Diffusion coefficient of a generalized exclusion process with up to 3 particles a site

Each site of an infinite chain holds 0 to 3 particles. Strings of adjacent sites change at these rates:
10 ⇌ 01: 1 both ways
11 ⇌ 02: 2 both ways
12 ⇌ 03: 2 forward, 1 back
20 ⇌ 11: 2 both ways
21 ⇌ 12: 4 both ways
22 ⇌ 13: 4 forward, 2 back
30 ⇌ 21: 1 forward, 2 back
31 ⇌ 22: 2 forward, 4 back
32 ⇌ 23: 2 both ways
In equilibrium the sites are independent, and 0, 1, 2, 3 have probabilities 1/23, 2/23, 4/23, 16/23. Particles are conserved, so there is no gap: if nothing else is conserved, hydrodynamics predicts that a wave of small wave number k relaxes at the rate Dk². Bound the Green–Kubo coefficient D.

Bounds are rounded outwards (lower ones down, upper ones up). Percentages come from the printed bounds, and the one after “at least” is rounded down.

The density is 58/23, and the particle number's variance per site is χ = 362/529. By the Varadhan–Spohn formula, Dχ is the infimum of ΣPc(d + δG)². The sum is over the forward moves, of probability P, rate c and particle displacement d, and δG is the change in any weighted count G of local patterns. G = 0 gives Dχ ≤ (2/529) + (4/529)(2) + (8/529)(2) + (4/529)(2) + (8/529)(4) + (16/529)(4) + (16/529) + (32/529)(2) + (64/529)(2) = 338/529, so D ≤ 169/181.

Upper bounds. Let N count a pattern, with * for any site. Scaling one count optimally removes b²/A, where b = ΣPc·d·δG and A = ΣPc·δG². For G = N(23) − N(32), the flux Pc, in units of 1/279841, splits by (d, δG) as (1, −1): 32640, (1, 0): 102258, (1, 1): 34560, (1, 2): 9344. The distinct gains from a pattern of up to 2 sites that contains no 0, alone or less its mirror image:
G | b | A | D ≤
N(12) | 264/12167 | 0.1518 | 0.9292
N(13) | −192/12167 | 0.3371 | 0.9327
N(23) | 448/12167 | 0.3291 | 0.9277
N(12) − N(21) | 528/12167 | 0.3329 | 0.9255
N(13) − N(31) | −384/12167 | 0.3321 | 0.9294
N(23) − N(32) | 896/12167 | 0.3737 | 0.9125
Together, N(23) − N(32) and N(13) − N(31) have A = [[104576/279841,−87296/279841], [−87296/279841,92928/279841]] and b = (896/12167, −384/12167). The weights −A⁻¹b = (−6/11, −101/242) remove b·A⁻¹b, and give D ≤ 0.8943.

Lower bounds. Take other reversible rates a, of either sign, on the same moves, such that forward minus backward rates in a window equal h(window less its last site) − h(window less its first). Then ΣPa·δG = 0 for every G, and Cauchy–Schwarz gives Dχ ≥ (ΣPad)²/Σ(Pa²/c).
With each rule padded to 2 sites, take a = −2 for 10→01, −1 for 11→02, 12 for 12→03, −1 for 20→11, 13 for 21→12, 16 for 22→13, 6 for 30→21, 8 for 31→22, 7 for 32→23. Then h = −2[1] − [2] + 6[3], where brackets test a pattern. So Dχ ≥ (1244/529)²/(5118/529), and D ≥ 0.8352.

Optimizing over all patterns, or all such rates, within a window:
sites | independent choices of a | D ≥ | D ≤ | seconds
2 | 3 | 0.8353 | 0.8936 | <0.01
3 | 3 | 0.8353 | 0.8898 | 0.2
4 | 24 | 0.8818 | 0.8892 | 1
5 | 78 | 0.8830 | – | 2

So 0.8830 ≤ D ≤ 0.8892, a width of 0.70% of the upper bound. The uncorrelated estimate G = 0 is too high by at least 5.0%. With the same rates at other densities (a on 4 sites, G on 3):
density | bound from G = 0 | D ≥ | D ≤
282/943 | 0.8157 | 0.7960 | 0.7977
90/73 | 0.6980 | 0.6214 | 0.6340
1374/475 | 1.437 | 1.427 | 1.429
35658/12007 | 1.786 | 1.784 | 1.785